A strict-correlation bound on the ground state of two electrons hopping on 5 sites of a triangular lattice

A finite lattice model has two spin-polarized electrons, at most one per site. Along two unit vectors at 60°, the sites are A (1,0), B (0,1), C (1,1), D (1,2), E (0,3):

   A
  B C
     D
    E

The Coulomb pair energy 60/r is rounded to w = 60, 35, 30, 23 at squared distances r² = 1, 3, 4, 7. A neutralizing background, −(2/5)Σ_j w_ij, gives the rounded site energies v = A −69, B −74, C −86, D −74, E −59. With n_i counting the particles on site i, the Hamiltonian is Ĥ = T + Σ v_i n_i + W, where W is the total repulsion and T hops with amplitude −t = −5 along the bonds AB, AC, BC, CD, DE. E₀ is its lowest eigenvalue.

Bounds are rounded outwards (lower ones down, upper ones up). Gaps come from the printed numbers.

The pair energies are
   B  C  D  E
A 60 60 30 23
B    60 35 30
C       60 35
D          60

Upper bounds. Without hopping, a best configuration (list of occupied sites) is AD, with repulsion 30 and site energy −143, so E₀ ≤ −113. A trial vector from diagonalizing 10 states gives E₀ ≤ −124.33, with ⟨n⟩ = A 0.41, B 0.40, C 0.22, D 0.71, E 0.26. Gaps are relative to the 11.33 that hopping gains.

Lower bounds. For any potential u, Ĥ = (T + Σ (v_i + u_i) n_i) + (W − Σ u_i n_i). The first part describes free fermions, and is at least the sum of its lowest filled levels, which are rounded down here. The second is classical, and is at least its minimum over the 10 configurations.
1. Take u = 0. The filled levels sum to −91.04 − 76.12 = −167.16. The classical minimum is 23, at AE. So E₀ ≥ −144.16 (gap 175%).
2. Take u = −v, which leaves bare hopping. The filled levels sum to −11.08 − 5.00 = −16.08. The classical minimum is 30 − 143 = −113, at AD (tied with BD). So E₀ ≥ −129.08 (gap 42%).
3. Take the mean field of the trial occupations, Σ_{j≠i} w_ij ⟨n_j⟩, rounded and shifted: u = (9, 15, 45, 0, 17). The filled levels sum to −75.58 − 66.30 = −141.88. The classical minimum is 35 − 62 = −27, at CE. So E₀ ≥ −168.88 (gap 393%).
4. Maximize over u, which is Kohn–Sham theory with the strictly correlated functional, and round: u = (15, 20, 32, 12, 0). The filled levels sum to −67.87 − 62.81 = −130.68. The classical minimum is 30 − 27 = 3, at AD (tied with BD and CE). So E₀ ≥ −127.68 (gap 30%).

Before u is rounded, mixtures of the free ground states and of the classical minima share one density, A 0.32, B 0.32, C 0.35, D 0.65, E 0.35 (uncertified; rounding makes them total 1.99). The determinant of the filled levels is itself a trial state, with energy at most −122.2. The gap of 3.35 has two sources: the trial vector lies 1.00 above step 4's sum of levels and 2.35 above its classical minimum. Eight of the vector's likeliest configurations are
configuration | repulsion W | Σu | W − Σu above its minimum | probability
AD | 30 | 27 | 0 | 0.311
BD | 35 | 32 | 0 | 0.311
CE | 35 | 32 | 0 | 0.097
AE | 23 | 15 | 5 | 0.087
CD | 60 | 44 | 13 | 0.086
BE | 30 | 20 | 7 | 0.074
BC | 60 | 52 | 5 | 0.019
AC | 60 | 47 | 10 | 0.014

Changing the hopping, with u optimized anew and each gap relative to that hopping's gain:
t | E₀ ≥, with u = 0 | E₀ ≥, best u | E₀ ≤ | gap
1 | −137.4 | −115.30 | −114.32 | 74%
3 | −140.0 | −121.40 | −118.71 | 47%
5 | −144.2 | −127.68 | −124.33 | 30%
10 | −157.6 | −143.43 | −139.67 | 14%
30 | −219.3 | −207.15 | −203.38 | 4.2%
100 | −443.2 | −431.91 | −428.14 | 1.2%